14 free fermions in a floor plan of eleven rectangles

· · · A ·
· B C D E
F G H · ·
I J K · ·

The lettered columns are 1, 1, 3, 1 and 3 wide, and the rows, from the top, 2, 2, 2 and 2 high. Spinless fermions fill the lowest 14 levels λₙ of the continuum −∇² in their union, which has hard walls. Bound each level and the total energy. Is Weyl's two-term formula a bound?

Bounds are rounded outwards (lower ones down, upper ones up). Gaps and percentages come from the printed numbers.

With area 38, the Li–Yau bound on the sum is 2π×14²/38 ≥ 32.40. Cutting the region into rectangles, and freeing each side that isn't entirely wall, lowers every level. A rectangle's levels are π² times the sum of (half-waves/length)² along x and y:

piece | size | hard on | levels/π²
A | 1×2 | left, right, top | too high: 1 + (1/4)² = 17/16
BC | 4×2 | left, top | (1/8)² + (1/4)² = 5/64; (3/8)² + (1/4)² = 13/64; (5/8)² + (1/4)² = 29/64; too high: (1/8)² + (3/4)² = 37/64
D | 1×2 | bottom | 0 + (1/4)² = 1/16; too high: 0 + (3/4)² = 9/16
E | 3×2 | right, bottom, top | (1/6)² + (1/2)² = 5/18; (1/2)² + (1/2)² = 1/2; too high: (5/6)² + (1/2)² = 17/18
FGHIJK | 5×4 | left, right, bottom | (1/5)² + (1/8)² = 89/1600; (2/5)² + (1/8)² = 281/1600; (1/5)² + (3/8)² = 289/1600; (2/5)² + (3/8)² = 481/1600; (3/5)² + (1/8)² = 601/1600; (1/5)² + (5/8)² = 689/1600; (3/5)² + (3/8)² = 801/1600; (2/5)² + (5/8)² = 881/1600; too high: (4/5)² + (1/8)² = 1049/1600

Hard partitions raise every level:

piece | size | levels/π²
A | 1×2 | too high: 1 + (1/2)² = 5/4
BCDE | 8×2 | (1/8)² + (1/2)² = 17/64; (1/4)² + (1/2)² = 5/16; (3/8)² + (1/2)² = 25/64; (1/2)² + (1/2)² = 1/2; (5/8)² + (1/2)² = 41/64; too high: (3/4)² + (1/2)² = 13/16
FGHIJK | 5×4 | (1/5)² + (1/4)² = 41/400; (2/5)² + (1/4)² = 89/400; (1/5)² + (1/2)² = 29/100; (2/5)² + (1/2)² = 41/100; (3/5)² + (1/4)² = 169/400; (1/5)² + (3/4)² = 241/400; (3/5)² + (1/2)² = 61/100; (4/5)² + (1/4)² = 281/400; (2/5)² + (3/4)² = 289/400; too high: (4/5)² + (1/2)² = 89/100

Crouzeix–Raviart levels μₙ on triangles of diameter at most h give 1/λₙ ≤ 1/μₙ + (0.1893h)² (Liu). This proves λ₁₇ ≥ 7.87, which lets the Lehmann–Goerisch method turn 16 piecewise polynomial Ritz functions into lower bounds. Level by level, there are four lower bounds and two upper ones:

n | ≥ cut | ≥ enclosing 9×8 box | ≥ Liu | ≥ Lehmann | ≤ Ritz | ≤ partitioned
1 | 0.548 | 0.276 | 0.727 | 0.73174 | 0.73176 | 1.012
2 | 0.616 | 0.641 | 1.493 | 1.50561 | 1.50562 | 2.196
3 | 0.771 | 0.738 | 2.043 | 2.06350 | 2.06352 | 2.622
4 | 1.733 | 1.104 | 2.404 | 2.44584 | 2.44587 | 2.863
5 | 1.782 | 1.250 | 2.903 | 2.93643 | 2.93645 | 3.085
6 | 2.004 | 1.509 | 3.112 | 3.14873 | 3.14875 | 3.856
7 | 2.741 | 1.713 | 3.648 | 3.70388 | 3.70392 | 4.047
8 | 2.967 | 1.875 | 4.040 | 4.09965 | 4.09969 | 4.170
9 | 3.707 | 2.103 | 4.396 | 4.46841 | 4.46847 | 4.935
10 | 4.250 | 2.484 | 4.821 | 4.90671 | 4.90690 | 5.947
11 | 4.472 | 2.566 | 5.464 | 5.57609 | 5.57645 | 6.021
12 | 4.934 | 2.589 | 5.591 | 5.69196 | 5.69230 | 6.323
13 | 4.940 | 2.954 | 6.335 | 6.48903 | 6.49051 | 6.934
14 | 5.434 | 3.200 | 6.605 | 6.75867 | 6.76019 | 7.131

Below, bracketing sums the cut and partitioned columns, and the finer Liu row and the last row sum theirs. The other rows are separate runs. Rows with a polynomial degree use Lehmann–Goerisch and Ritz, on meshes that are plain or graded towards the re-entrant corners. Liu's totals are compared with the last upper bound.

method | size | total ≥ | total ≤ | gap/upper | time
bracketing | 5 and 3 pieces | 40.8 | 61.2 | 33% | –
Liu, h = 1.0 | 290 edges | 43.35 | – | 21% | 30 ms
Liu, h = 0.25 | 4904 edges | 53.58 | – | 1.7% | 0.4 s
degree 2 | 83 functions | no bound, as Ritz value 16 is 8.708 | 59.83 | – | 5 ms
degree 3 | 202 functions | 51.6 | 55.1 | 6.4% | 20 ms
degree 3, graded | 646 functions | 52.4 | 54.9 | 4.6% | 40 ms
degree 5, graded | 3116 functions | 54.5262 | 54.5304 | 0.0077% | 0.2 s

With perimeter 34, Weyl's (38λ − 34√λ)/(4π) = n − 1/2 gives 1.11, 1.64, 2.13, 2.60, 3.05, 3.49, 3.92, 4.35, 4.76, 5.18, 5.59, 5.99, 6.40, 6.80. It is over 0.6% too high for n = 1, 2, 3, 4, 5, 6, 7, 8, 9, 10 and 12 and over 0.6% too low for n = 13, so it bounds the levels from neither side. Its total is 57.0.